Temple and Schur bounds for Fe₄ as a butterfly

All 4 sites are Fe³⁺ (s = 5/2). H = Σ J Sᵢ·Sⱼ over 5 bonds (model values, cm⁻¹):
J = 40 on 1–2
J = 20 on 1–3, 1–4, 2–4
J = 18 on 2–3
Bound E(S), the lowest energy of total spin S, and find the ground state's spin.

Bounds are rounded outwards (lower ones down, upper ones up), and the squared elements w and the terms of Schur's sum are rounded up. Errors and differences come from the printed numbers.

With S(…) summing spins, H is H₀ = 40 S₁·S₂ + 20 S(1,2)·S(3,4) plus V = −2 S₂·S₃. If S(1,2) and S(3,4) have spins a and b, H₀ has Kambe's levels ε = 10 a(a+1) − 10 b(b+1) + 10 S(S+1) − 350. Also −2 S₂·S₃ ≥ −2×(5/2)×(5/2) = −12.5.

By Weyl, a sector's nth level is at least its nth ε − 12.5; ρ is this bound for n = 2. Its first Kambe state has ⟨H⟩ = η ≥ E, where each bond of V adds J × projection factors × the dot product of the groups it joins. V's squared elements w to other states follow from 6j symbols, and only nonzero ones are listed. Temple gives E ≥ η − Σw/(ρ − η) if η < ρ. The Schur complement gives E ≥ L if L < ρ and Σ w/(ε − 12.5 − L) ≤ η − L.

S = 3, 24 multiplets: (a, b) = (2, 5) at ε = −470, (1, 4) at −410, (3, 5) at −410, (2, 4) at −370, …
  η = −470 − 2×(1/2)×(1/2)×(−12) = −464, and ρ = −422.5.
  To (1, 4) at −410: w = 2²×44/9 < 19.56
  To (3, 5) at −410: w = 2²×243/56 < 17.36
  To (2, 4) at −370: w = 2²×11/24 < 1.834
  To (3, 4) at −310: w = 2²×9/112 < 0.3215
  Temple: E ≥ −464 − 39.0755/41.5 ≥ −464.942.
  Schur: L = −464.896 works, as 19.56/42.396 + 17.36/42.396 + 1.834/82.396 + 0.3215/142.396 ≤ 0.4614 + 0.4095 + 0.0223 + 0.0023 = 0.8955 ≤ 0.896.

S = 2, 21 multiplets: (a, b) = (3, 5) at ε = −470, (2, 4) at −430, (1, 3) at −390, (4, 5) at −390, …
  η = −470 − 2×(1/2)×(1/2)×(−18) = −461, and ρ = −442.5.
  To (2, 4) at −430: w = 2²×495/112 < 17.68
  To (4, 5) at −390: w = 2²×5/3 < 6.667
  To (3, 4) at −370: w = 2²×11/24 < 1.834
  To (4, 4) at −290: w = 2²×5/378 < 0.05292
  Temple: E ≥ −461 − 26.23392/18.5 ≥ −462.419.
  Schur: L = −462.041 works, as 17.68/19.541 + 6.667/59.541 + 1.834/79.541 + 0.05292/159.541 ≤ 0.9048 + 0.112 + 0.0231 + 0.0004 = 1.0403 ≤ 1.041.

Diagonalization certifies −464.66518 ≤ E(3) ≤ −464.66517. Errors from that upper end, relative to η − E ≈ −464 + 464.66517 = 0.66517, with Schur and Ritz keeping the lowest Kambe states exactly:
  Weyl: ≥ −482.5 (2681%)
  Temple: ≥ −464.942 (42%)
  1 state: ≥ −464.896 (35%), ≤ −464 (100%)
  3 states: ≥ −464.6738 (1.3%), ≤ −464.621 (6.6%)
  5 states: ≥ −464.66542 (0.038%), ≤ −464.6635 (0.25%)
  9 states: ≥ −464.66518 (<0.01%), ≤ −464.66515 (<0.01%)
Second-order perturbation theory, −464 − 19.56/60 − 17.36/60 − 1.834/100 − 0.3215/160 ≈ −464.636, is too high by 4.4% of η − E.

For other spins Weyl gives E(1) ≥ −442.5 from (4, 5), E(4) ≥ −442.5 from (1, 5), E(0) ≥ −362.5 from (0, 0), and no less for the rest. So S = 3 is lowest, by between −462.041 + 464.66517 = 2.62417 and −461 + 464.66518 = 3.66518 cm⁻¹.